Ground-state bootstrap of three planar rotors with cosine coupling

The angles φⱼ have period 2π, and nⱼ = −i ∂/∂φⱼ has no cut-off. H = n₁² + n₂² + n₃² + V, with
  V = −2 cos 2φ₁ − cos(φ₁ − φ₂) − cos(φ₂ − φ₃) − cos 2φ₃.
Bound the ground energy E₀ on both sides.

Bounds are rounded outwards (lower ones down, upper ones up). Gaps and growth factors come from the printed numbers.

The ground state is invariant under (φ₁, φ₂, φ₃) → (−φ₁, −φ₂, −φ₃) and (φ₁, φ₂, φ₃) → (φ₁ + π, φ₂ + π, φ₃ + π). For an angle θ, write i[H, θ] = 2κm with [θ, m] = i, and V′ = i[m, V]. The stationarity of m sin tθ is the recursion 2κt⟨m cos tθ m⟩ = ⟨V′ sin tθ⟩ − ½κt³⟨cos tθ⟩. For instance, at t = 1:
  θ = 2φ₁: κ = 4, m = 0.5n₁, V′ = 2 sin 2φ₁ + 0.5 sin(φ₁ − φ₂)
    ⟨m cos θ m⟩ = (4 − 8⟨cos 2φ₁⟩ + ⟨cos(φ₁ + φ₂)⟩ − 4⟨cos 4φ₁⟩ − ⟨cos(3φ₁ − φ₂)⟩)/32
  θ = φ₁ − φ₂: κ = 2, m = 0.5n₁ − 0.5n₂, V′ = 2 sin 2φ₁ + sin(φ₁ − φ₂) − 0.5 sin(φ₂ − φ₃)
    ⟨m cos θ m⟩ = (2 + 4⟨cos(φ₁ + φ₂)⟩ + ⟨cos(φ₁ − φ₃)⟩ − 4⟨cos(φ₁ − φ₂)⟩ − 4⟨cos(3φ₁ − φ₂)⟩ − 2⟨cos(2φ₁ − 2φ₂)⟩ − ⟨cos(φ₁ − 2φ₂ + φ₃)⟩)/16
  θ = φ₂ − φ₃: κ = 2, m = 0.5n₂ − 0.5n₃, V′ = −0.5 sin(φ₁ − φ₂) + sin(φ₂ − φ₃) − sin 2φ₃
    ⟨m cos θ m⟩ = (2 + ⟨cos(φ₁ − φ₃)⟩ + 2⟨cos(φ₂ + φ₃)⟩ − 4⟨cos(φ₂ − φ₃)⟩ − ⟨cos(φ₁ − 2φ₂ + φ₃)⟩ − 2⟨cos(2φ₂ − 2φ₃)⟩ − 2⟨cos(φ₂ − 3φ₃)⟩)/16

For a real periodic F, H is the local energy ε = (H exp F)/exp F plus a positive form in the operators ∂ⱼ − ∂ⱼF. Take
  F = 0.36 cos 2φ₁ + 0.18 cos(φ₁ − φ₂) + 0.33 cos(φ₂ − φ₃) + 0.17 cos 2φ₃
  ∂₁F = −0.72 sin 2φ₁ − 0.18 sin(φ₁ − φ₂)
  ∂₂F = 0.18 sin(φ₁ − φ₂) − 0.33 sin(φ₂ − φ₃)
  ∂₃F = 0.33 sin(φ₂ − φ₃) − 0.34 sin 2φ₃
  ε = −0.4583 − 0.56 cos 2φ₁ − 0.1296 cos(φ₁ + φ₂) − 0.0594 cos(φ₁ − φ₃) − 0.64 cos(φ₁ − φ₂) − 0.1122 cos(φ₂ + φ₃) − 0.34 cos(φ₂ − φ₃) − 0.32 cos 2φ₃ + 0.2592 cos 4φ₁ + 0.1296 cos(3φ₁ − φ₂) + 0.0324 cos(2φ₁ − 2φ₂) + 0.0594 cos(φ₁ − 2φ₂ + φ₃) + 0.1089 cos(2φ₂ − 2φ₃) + 0.1122 cos(φ₂ − 3φ₃) + 0.0578 cos 4φ₃
A sum of squares proves ε ≥ −2.11, so E₀ ≥ −2.11. With more harmonics,
  F = 0.38 cos 2φ₁ + 0.13 cos(φ₁ + φ₂) + 0.36 cos(φ₁ − φ₂) + 0.24 cos(φ₂ − φ₃) + 0.21 cos 2φ₃ − 0.01 cos 4φ₁ − 0.02 cos(3φ₁ − φ₂)
  ε = −0.5839 − 0.4208 cos 2φ₁ − 0.016 cos(φ₁ + φ₂) − 0.0312 cos(φ₁ + φ₃) − 0.0864 cos(φ₁ − φ₃) − 0.3332 cos(φ₁ − φ₂) − 0.1008 cos(φ₂ + φ₃) − 0.52 cos(φ₂ − φ₃) − 0.16 cos 2φ₃ + 0.1236 cos 4φ₁ + 0.1132 cos(3φ₁ + φ₂) + 0.0048 cos(3φ₁ − φ₃) + 0.0788 cos(3φ₁ − φ₂) + 0.0169 cos(2φ₁ + 2φ₂) + 0.1348 cos(2φ₁ − 2φ₂) + 0.0312 cos(φ₁ + 2φ₂ − φ₃) + 0.0864 cos(φ₁ − 2φ₂ + φ₃) + 0.0576 cos(2φ₂ − 2φ₃) + 0.1008 cos(φ₂ − 3φ₃) + 0.0882 cos 4φ₃ − 0.0304 cos 6φ₁ − 0.0052 cos(5φ₁ + φ₂) − 0.06 cos(5φ₁ − φ₂) − 0.0288 cos(4φ₁ − 2φ₂) − 0.0048 cos(3φ₁ − 2φ₂ + φ₃) + 0.0008 cos 8φ₁ + 0.0024 cos(7φ₁ − φ₂) + 0.002 cos(6φ₁ − 2φ₂)
Now ε ≥ −1.74, so E₀ ≥ −1.74.

At level L, an operator O combines products of up to L of V's exponentials, and of up to L − 1 with one nⱼ. Every state has ⟨O†O⟩ ≥ 0, and the ground state is stationary and has ⟨O†[H, O]⟩ ≥ 0 too. The least and greatest ⟨H⟩ that they allow bound E₀, by exactly checked semidefinite duals. The gap is from the lower bound to the best trial energy, relative to the energy gained from V, −E₀ ≈ 1.14.

L | operators | lower, from ⟨O†O⟩ alone | lower | upper | gap | seconds
1 | 12 | −1.854 | −1.538 | none | 0.35 | 0.1
2 | 68 | −1.217 | −1.172 | 1.831 | 0.025 | 14

Trial states give E₀ ≤ −1.011 (a product state) and E₀ ≤ −1.144 (all |nⱼ| ≤ 9). With constraints left out at level 2:

restriction | lower | distance from the best trial energy grows by
⟨O†[H, O]⟩ ≥ 0 only at level 1, stationarity kept | −1.204 | ×2.1
no product of two exponentials | −1.282 | ×4.9
no new operator uses 2φ₁ | −1.304 | ×5.7

The constraints bound other means too. The last two columns are uncertified.

mean of | certified at level 2, with ⟨H⟩ ≤ the trial energy | an optimum of ⟨O†O⟩ ≥ 0 at level 1 | product state
cos(φ₁ − φ₂) | [0.47, 0.63] | 0.64 | 0.57
cos(φ₂ − φ₃) | [0.44, 0.61] | 0.62 | 0.50
cos 2φ₁ | [0.42, 0.54] | 0.55 | 0.51
cos 2φ₃ | [0.24, 0.39] | 0.45 | 0.36

The harmonic approximation min V + ½Σω, with min V ≈ −5 and ω ≈ 1.77, 3.25, 4.28, gives −0.35, which is provably too high.